The hyperfine ground state of a vacancy with 18 nuclei

A spin 1/2, S₁, has H = Σ A S₁·I (model values, MHz) with 3 × ¹⁴N (I = 1, A = 15), 6 × ¹¹B (I = 3/2, A = 10), 3 × ¹¹B (I = 3/2, A = 6) and 6 × ¹¹B (I = 3/2, A = 2). Bound the lowest energy E₀.

Bounds are rounded outwards (lower ones down, upper ones up), term by term in the sums for δ. Errors come from the printed bounds.

E₀ is at least the sum of the minima of H's parts, and for spins a ≤ b a dot product lies between −a(b+1) and ab. Nucleus by nucleus, E₀ ≥ −3×15×(1/2)×(1 + 1) − 6×10×(1/2)×(3/2 + 1) − 3×6×(1/2)×(3/2 + 1) − 6×2×(1/2)×(3/2 + 1) = −157.5.

Call the groups' total spins S₂ to S₅. A star of bonds has no sign problem, so by Perron–Frobenius the ground state has each at its largest size, K = 3×1 = 3 for S₂, 6×3/2 = 9 for S₃, 3×3/2 = 9/2 for S₄ and 6×3/2 = 9 for S₅. Lieb–Mattis gives its total spin, S = |3 + 9 + 9/2 + 9 − 1/2| = 25. The collinear state gives E₀ ≤ −(1/2)×(15×3 + 10×9 + 6×9/2 + 2×9) = −90, and group by group E₀ ≥ −15×(1/2)×(3 + 1) − 10×(1/2)×(9 + 1) − 6×(1/2)×(9/2 + 1) − 2×(1/2)×(9 + 1) = −106.5.

Slice the couplings into nested layers, each with one coupling to a sum of spins S(…):
  5 S₁·S₂ ≥ −5×(1/2)×(3 + 1) = −10
  4 S₁·S(2,3) ≥ −4×(1/2)×(12 + 1) = −26
  4 S₁·S(2,3,4) ≥ −4×(1/2)×(33/2 + 1) = −35
  2 S₁·S(2,3,4,5) ≥ −2×(1/2)×(51/2 + 1) = −26.5
So E₀ ≥ −97.5.

For spin 1/2 and A > 0 the ground state has every group up and the central spin down, mixed with single flip-flops. Its energy is −ΣAK/2 − δ, where the secular equation reads δ = Σ A²K/(2ΣAK + 2δ − A). Here 2ΣAK = 360 and A²K = 15²×3 = 675, 10²×9 = 900, 6²×9/2 = 162, 2²×9 = 36. The right side falls with δ, so upper and lower bounds alternate, starting from half the largest A:
  δ ≤ 7.5 gives δ ≥ 675/360 + 900/365 + 162/369 + 36/373 ≥ 1.875 + 2.465 + 0.439 + 0.096 = 4.875
  δ ≥ 4.875 gives δ ≤ 675/354.75 + 900/359.75 + 162/363.75 + 36/367.75 ≤ 1.903 + 2.502 + 0.446 + 0.098 = 4.949
  δ ≤ 4.949 gives δ ≥ 675/354.898 + 900/359.898 + 162/363.898 + 36/367.898 ≥ 1.9019 + 2.5007 + 0.4451 + 0.0978 = 4.9455
  δ ≥ 4.9455 gives δ ≤ 675/354.891 + 900/359.891 + 162/363.891 + 36/367.891 ≤ 1.902 + 2.5008 + 0.4452 + 0.0979 = 4.9459
So E₀ ≥ −(360/4 + 4.9459) = −94.9459, and E₀ ≤ −94.9455.

From above, couple spins of sizes a and b to c (a ⊗ b → c), step by step. In a coupled state Sᵢ acts as gᵢS(X) (projection theorem), with g = 1 at first. Joining X to Y adds the energy G times the product S(X)·S(Y), where G = Σ A gᵢgⱼ over the bonds between them:
  Align S(2,3,4) to 33/2: g = 2/11 for spin 3, 3/11 for spin 9/2 and 6/11 for spin 9.
  S₁ with S(2,3,4), 1/2 ⊗ 33/2 → 16: product (272 − 0.75 − 288.75)/2 = −8.75, G = 15×(2/11) + 10×(6/11) + 6×(3/11) = 108/11, energy −945/11; g scales by (0.75 − 8.75)/272 = −1/34 and 35/34.
  S(1,2,3,4) with S₅, 16 ⊗ 9 → 25: product (650 − 272 − 90)/2 = 144, G = 2×(−1/34) = −1/17, energy −144/17.
So E₀ ≤ −945/11 − 144/17 < −94.379, with S = 25.

Diagonalizing 5 states certifies −94.9458 ≤ E₀ ≤ −94.9457 MHz. Measured from the upper end, and relative to the 4.9457 that it gains below the collinear state, the errors are 1265% for nuclei, 234% for groups, 52% for layers, <0.01% for δ's lower bound on E₀ and 11% for the coupled state. At total Sᶻ = 25, ⟨Sᶻ⟩ ≈ −0.473 for S₁, 2.990 for S₂, 8.986 for S₃, 4.498 for S₄ and 8.999 for S₅.